H₅⁴⁺ as an irregular cluster: a lower bound from the local energy of a combination of Slater functions

An electron moves around these fixed nuclei, with positions (x, y, z) in bohr:
  1: charge 1 at (0.1, −0.7, −0.2)
  2: charge 1 at (−0.8, 0.9, −0.7)
  3: charge 1 at (2, −0.3, −0.1)
  4: charge 1 at (−1.5, −0.8, 0.3)
  5: charge 1 at (0.2, 0.9, 0.7)
E is the ground-state energy. In atomic units, without the constant repulsion between the nuclei, H = −∇²/2 + V, where V is the sum over the nuclei of −(charge)/(distance from the nucleus). Write Δ for ∇².
A variational calculation with many Gaussians gives E ≈ −2.8316 (computed). The task is to prove a lower bound without a basis set.

Terms that are alike share a coefficient, and are written as sums:
  Σ is over all the nuclei
  Σ_B is over nucleus 2
  Σ_C is over nucleus 3
  Σ_D is over nucleus 4
  Σ_F is over nucleus 5
  Σ_K is over the pair (1, 4), 1.7 apart
  Σ_L is over the pair (2, 5), 1.7 apart
  Σ_M is over the pair (1, 5), 1.8 apart
  Σ_O is over the pair (1, 3), 1.9 apart
  Σ_P is over the pair (2, 4), 2.1 apart
  Σ_U is over the triple (1, 2, 4)
Inside a sum, a, b and d are the electron's distances from the first, second and third nucleus. So |∇a| = 1 and Δa = 2/a, and c = ∇a·∇b is the cosine of the angle between the directions to the two nuclei. Also r² = x² + y² + z².

For a positive function P, which may have cusps but no kink across a surface, the local energy of φ = P is
  W = Hφ/φ = V − ΔP/(2P).
For any state ψ, integration by parts gives ⟨ψ|H − W|ψ⟩ = ∫|∇ψ − ψ∇φ/φ|²/2 ≥ 0, so E ≥ inf W (Barta's inequality). If P is a linear combination of fixed functions, W ≥ a given bound is one linear constraint on the coefficients for each point, so the best bound comes from linear programs, and needs no integrals. Only a few constraints are active. Adding a multiple of f to P changes W at the rate ((V − W)f − Δf/2)/P. The sum of these rates, weighted by the active constraints' Lagrange multipliers, is the rate at which the best bound starts to change, so it gives the coefficient's sign. The exception is an f that outgrows P far away, as a negative coefficient would then make P negative. Limits are for ε → 0⁺. Where W diverges, the constraint is that its leading coefficient is not negative, and the rates are those of that coefficient. The rates use the printed coefficients. Multipliers and optimized values are only computed. The multipliers add up to 1, apart from those where W diverges, and negligible ones are left out. “Proved” means that P > 0 and W ≥ the bound were verified for all configurations by interval arithmetic on boxes, with 1/r as a coordinate far away, and with each pole bounded through its coefficient. Proved bounds are rounded down, and the gaps and their percentages come from the bounds and E as printed.

Far away, W tends to −k²/2 if P falls off as exp(−kr), so the bound can only approach E if k ≤ √(−2E) ≈ 2.38. Start with equal orbitals on all the nuclei, P = Σ(exp(−2.2a)). At a nucleus, W has a pole with coefficient 2.2/P minus the charge. For one nucleus of each kind:
  nucleus 1: P ≈ 1.071, coefficient 1.054
  nucleus 2: P ≈ 1.049, coefficient 1.097
  nucleus 3: P ≈ 1.022, coefficient 1.153
  nucleus 4: P ≈ 1.040, coefficient 1.115
  nucleus 5: P ≈ 1.051, coefficient 1.093
No pole is negative, and E ≥ −4.31 is proved, which leaves a gap of 1.5 to the computed E. W is lowest at (−0.4, 0.1, 0.1), 0.99 from nucleus 1, which is constraint (1).

Each new term comes from a scan of simple ones, with exponents and constants sized from the variational calculation. Every candidate in turn is added, with all the coefficients roughly optimized, and is set aside if that fails or makes them very large. One of the rest is picked by how close its bound comes to the computed E, with a penalty for a long formula. The other candidates shown are sampled afterwards, favouring those that gain, but leaving out any that beat it or nearly tie. Pairs of the candidates shown are tried too, though some may be skipped. A pair is kept only if it looks clearly better than those tried that include the term picked and have no tiny coefficient. The search also tries dropping a term that it added earlier. These tries are reported only when they are adopted.

Round 1. About 230 candidates are tried for a term βf, including these:
  f = exp(−2.2√(1 + r²)), Δf = (4.84r²/(1 + r²) + 2.2r²/((1 + r²)√(1 + r²)) − 6.6/√(1 + r²)) exp(−2.2√(1 + r²)).
  f = Σ_F(exp(−4a)), Δf = Σ_F((16 − 8/a) exp(−4a)).
  f = Σ_B(a exp(−6a)), Δf = Σ_B((2/a − 24 + 36a) exp(−6a)).
  f = exp(−2.2√(3 + r²)), Δf = (4.84r²/(3 + r²) + 2.2r²/((3 + r²)√(3 + r²)) − 6.6/√(3 + r²)) exp(−2.2√(3 + r²)).
  f = Σ_L((a² − b²) exp(−6a)), Δf = Σ_L((−36a + 12b²/a + 36a² − 36b² + 24bc) exp(−6a)).
  f = Σ_L((a² − b²) exp(−4a)), Δf = Σ_L((−24a + 8b²/a + 16a² − 16b² + 16bc) exp(−4a)).
With all the coefficients optimized again:
  f | rate at (1) | best β | bound
  exp(−2.2√(1 + r²)) | 0.89 | 16 | −3.53
  Σ_F(exp(−4a)) | −0.12 | −0.38 | −4.26
  Σ_B(a exp(−6a)) | −0.024 | −3.5 | −4.22
  exp(−2.2√(3 + r²)) | 0.14 | 54 | −3.32
  Σ_L((a² − b²) exp(−6a)) | 0.034 | no gain (meaning under about 1% of what is left to gain)
  Σ_L((a² − b²) exp(−4a)) | 0.26 | 0.13 | −4.26
Keep exp(−2.2√(3 + r²)), so that P = Σ(exp(−2.2a)) + β exp(−2.2√(3 + r²)).
With β = 50, E ≥ −3.33 is proved, which leaves a gap of 0.50.
At the optimum, the active constraint is:
  (1) (−0.97, −0.69, 0.03), 0.60 from nucleus 4: multiplier 1

Round 2. About 230 candidates are tried for a term γf, including these:
  f = Σ_D(a exp(−2.2a)), Δf = Σ_D((2/a − 8.8 + 4.84a) exp(−2.2a)). It outgrows P far away, so γ ≥ 0.
  f = Σ_K((b − a) exp(−2.2b)), Δf = Σ_K((−2/a + 2/b − 8.8 + 4.4a/b − 4.84a + 4.84b + 4.4c) exp(−2.2b)).
  f = Σ_M(exp(−1.76a − 0.44b)), Δf = Σ_M((−3.52/a − 0.88/b + 0.1936(17 + 8c)) exp(−1.76a − 0.44b)).
  f = Σ_U((a + b + d) exp(−0.74a − 0.74b − 0.74d)).
  f = Σ_O(a exp(−2.2b)), Δf = Σ_O((2/a − 4.4a/b + 4.84a − 4.4c) exp(−2.2b)). It outgrows P far away, so γ ≥ 0.
  f = Σ_C(a exp(−2.2a)), Δf = Σ_C((2/a − 8.8 + 4.84a) exp(−2.2a)). It outgrows P far away, so γ ≥ 0.
  f = Σ_B(a² exp(−4a)), Δf = Σ_B((6 − 24a + 16a²) exp(−4a)).
With all the coefficients optimized again:
  f | rate at (1) | best γ | bound
  Σ_D(a exp(−2.2a)) | 0.27 | 0.29 | −3.25
  Σ_K((b − a) exp(−2.2b)) | 0.98 | 0.30 | −3.24
  Σ_M(exp(−1.76a − 0.44b)) | −0.055 | −0.37 | −3.31
  Σ_U((a + b + d) exp(−0.74a − 0.74b − 0.74d)) | 0.23 | 0.70 | −3.22
  Σ_O(a exp(−2.2b)) | −0.0020 | no gain
  Σ_C(a exp(−2.2a)) | −0.0079 | no gain
  Σ_B(a² exp(−4a)) | −0.0086 | −0.68 | −3.32
Keep Σ_U((a + b + d) exp(−0.74a − 0.74b − 0.74d)), so that P = Σ(exp(−2.2a)) + β exp(−2.2√(3 + r²)) + γ Σ_U((a + b + d) exp(−0.74a − 0.74b − 0.74d)).
With γ = 0.7 and β = 46, E ≥ −3.22 is proved, which leaves a gap of 0.39.
At the optimum, the active constraints are:
  (1) (−0.5, 1, −0.1), 0.68 from nucleus 2: multiplier 0.77
  (2) (−0.1, 0.9, 0.3), 0.50 from nucleus 5: multiplier 0.19
  (3) (0, −0.5, −0.1), 0.24 from nucleus 1: multiplier 0.04

Round 3. About 230 candidates are tried for a term δf, including these:
  f = Σ_O(exp(−1.76a − 0.44b)), Δf = Σ_O((−3.52/a − 0.88/b + 0.1936(17 + 8c)) exp(−1.76a − 0.44b)).
  f = x exp(−4√(1 + r²)), Δf = (16r²x/(1 + r²) + 4r²x/((1 + r²)√(1 + r²)) − 20x/√(1 + r²)) exp(−4√(1 + r²)).
  f = Σ_L(exp(−1.1a − 1.1b)/(a + b)), Δf = Σ_L((−2.2/(a(a + b)) − 2.2/(b(a + b)) + 2.42(1 + c)/(a + b) − 2/(a(a + b)²) − 2/(b(a + b)²) + 4.4(1 + c)/(a + b)² + 4(1 + c)/(a + b)³) exp(−1.1a − 1.1b)).
  f = z² exp(−2.2√(3 + r²))/(3 + r²), Δf = (2/(3 + r²) − 15.4z²/((3 + r²)√(3 + r²)) − 14z²/(3 + r²)² + 4.84r²z²/(3 + r²)² + 11r²z²/((3 + r²)²√(3 + r²)) + 8r²z²/(3 + r²)³) exp(−2.2√(3 + r²)).
  f = Σ_P((a² − b²) exp(−4a)), Δf = Σ_P((−24a + 8b²/a + 16a² − 16b² + 16bc) exp(−4a)).
  f = Σ_L(a² exp(−2.2b)), Δf = Σ_L((6 − 4.4a²/b + 4.84a² − 8.8ac) exp(−2.2b)). It outgrows P far away, so δ ≥ 0.
  f = Σ_K((b − a) exp(−2.2b)).
With all the coefficients optimized again:
  f | rates at (1), (2), (3) | weighted sum | best δ | bound
  Σ_O(exp(−1.76a − 0.44b)) | −0.021, −0.031, 0.36 | −0.0077 | no gain
  x exp(−4√(1 + r²)) | −0.0011, −0.00060, 0 | −0.00096 | −12 | −3.21
  Σ_L(exp(−1.1a − 1.1b)/(a + b)) | 0.29, 0.29, −0.020 | 0.28 | 0.055 | −3.20
  z² exp(−2.2√(3 + r²))/(3 + r²) | −0.0026, −0.0021, −0.0033 | −0.0025 | −27 | −3.16
  Σ_P((a² − b²) exp(−4a)) | 0.92, 0.15, 0.0043 | 0.74 | 0.056 | −3.20
  Σ_L(a² exp(−2.2b)) | −0.63, −2.1, −0.20 | −0.89 | no gain
  Σ_K((b − a) exp(−2.2b)) | 0.0031, −0.0027, 0.013 | 0.0024 | no gain
Keep z² exp(−2.2√(3 + r²))/(3 + r²), so that P = Σ(exp(−2.2a)) + β exp(−2.2√(3 + r²)) + γ Σ_U((a + b + d) exp(−0.74a − 0.74b − 0.74d)) + δz² exp(−2.2√(3 + r²))/(3 + r²).
With δ = −27, γ = 0.6 and β = 46, E ≥ −3.16 is proved, which leaves a gap of 0.33.

So far, P = Σ(exp(−2.2a)) + 46 exp(−2.2√(3 + r²)) + 0.6 Σ_U((a + b + d) exp(−0.74a − 0.74b − 0.74d)) − 27z² exp(−2.2√(3 + r²))/(3 + r²)
gives E ≥ −3.16. The gap is 12% of the binding energy, −E.

The search went further, and tried other values of k. Those steps are left out, as each gained little or was not proved, but they did lead to a better bound. The best one proved is E ≥ −3.14, which leaves a gap of 0.31, and comes from
  P = Σ(exp(−2a)) + 24 exp(−2√(3 + r²)) + 0.2 Σ_U((a + b + d) exp(−0.67a − 0.67b − 0.67d)) − 17z² exp(−2√(3 + r²))/(3 + r²) − 10x exp(−2√(3 + r²))/(3 + r²).